Temple and Schur bounds for Cu₅ as a centred tetrahedron

All 5 sites are Cu²⁺ (s = 1/2). H = Σ J Sᵢ·Sⱼ over 10 bonds (model values, cm⁻¹):
J = 110 on 3–4
J = 100 on 1–4, 2–4
J = 60 on 4–5
J = 30 on 1–5, 2–5, 3–5
J = 20 on 1–2, 2–3
J = 16 on 1–3
Bound E(S), the lowest energy of total spin S, and find the ground state's spin.

Bounds are rounded outwards (lower ones down, upper ones up), and the squared elements w and the terms of Schur's sum are rounded up. Errors and differences come from the printed numbers.

With S(…) summing spins, H is H₀ = 16 S₁·S₃ + 20 S(1,3)·S₂ + 100 S(1,2,3)·S₄ + 30 S(1,2,3,4)·S₅ plus V = 10 S₃·S₄ + 30 S₄·S₅. If S(1,3), S(1,2,3) and S(1,2,3,4) have spins a, b and c, H₀ has Kambe's levels ε = −2 a(a+1) − 40 b(b+1) + 35 c(c+1) + 15 S(S+1) − 68.25. Piece by piece,
  10 S₄·S(3,5) ≥ −10×(1/2)×(1 + 1) = −10
  20 S₄·S₅ ≥ −20×(1/2)×(1/2 + 1) = −15
Pairs in several pieces get their full J: 20 + 10 = 30 on 4–5. So V ≥ −10 − 15 = −25.

By Weyl, a sector's nth level is at least its nth ε − 25; ρ is this bound for n = 2. Its first Kambe state has ⟨H⟩ = η ≥ E, where each bond of V adds J × projection factors × the dot product of the groups it joins. V's squared elements w to other states follow from 6j symbols, and only nonzero ones are listed. Temple gives E ≥ η − Σw/(ρ − η) if η < ρ. The Schur complement gives E ≥ L if L < ρ and Σ w/(ε − 25 − L) ≤ η − L.

S = 1/2, 5 multiplets: (a, b, c) = (1, 3/2, 1) at ε = −141, (1, 1/2, 0) at −91, (0, 1/2, 0) at −87, (1, 1/2, 1) at −21, …
  η = −141 + 10×(1/3)×(−5/4) + 30×(−1/4)×(−1) = −413/3, between −137.66667 and −137.66666, and ρ = −116.
  To (1, 1/2, 1) at −21: w = 10²×1/18 < 5.5556
  To (0, 1/2, 1) at −17: w = 10²×1/6 < 16.667
  Temple: E ≥ −137.66667 − 22.2226/21.66666 ≥ −138.693.
  Schur: L = −137.901 works, as 5.5556/91.901 + 16.667/95.901 ≤ 0.06046 + 0.1738 = 0.23426 ≤ 0.23433.

S = 3/2, 4 multiplets: (a, b, c) = (1, 3/2, 1) at ε = −96, (1, 1/2, 1) at 24, (0, 1/2, 1) at 28, (1, 3/2, 2) at 44.
  η = −96 + 10×(1/3)×(−5/4) + 30×(−1/4)×(1/2) = −1247/12, between −103.91667 and −103.91666, and ρ = −1.
  To (1, 1/2, 1) at 24: w = 10²×1/18 < 5.5556
  To (0, 1/2, 1) at 28: w = 10²×1/6 < 16.667
  To (1, 3/2, 2) at 44: w = 30²×15/64 < 210.94
  Temple: E ≥ −103.91667 − 233.1626/102.91666 ≥ −106.183.
  Schur: L = −105.813 works, as 5.5556/104.813 + 16.667/108.813 + 210.94/124.813 ≤ 0.05301 + 0.15318 + 1.69005 = 1.89624 ≤ 1.89633.

Diagonalization certifies −137.8872 ≤ E(1/2) ≤ −137.8871. Errors from that upper end, relative to η − E ≈ −137.66666 + 137.8871 = 0.22044, with Schur and Ritz keeping the lowest Kambe states exactly:
  Weyl: ≥ −166 (12753%)
  Temple: ≥ −138.693 (366%)
  1 state: ≥ −137.901 (6.3%), ≤ −137.66666 (100%)
  2 states: ≥ −137.904 (7.7%), ≤ −137.66666 (100%)
  3 states: ≥ −137.910 (10%), ≤ −137.66666 (100%)
  4 states: ≥ −137.905 (8.1%), ≤ −137.722 (75%)
Schur's bound holds at every size, but need not rise with it.

For other spins Weyl gives E(5/2) ≥ 94 from (1, 3/2, 2). So S = 1/2 is lowest, by between −105.813 + 137.8871 = 32.0741 and −103.91666 + 137.8872 = 33.97054 cm⁻¹.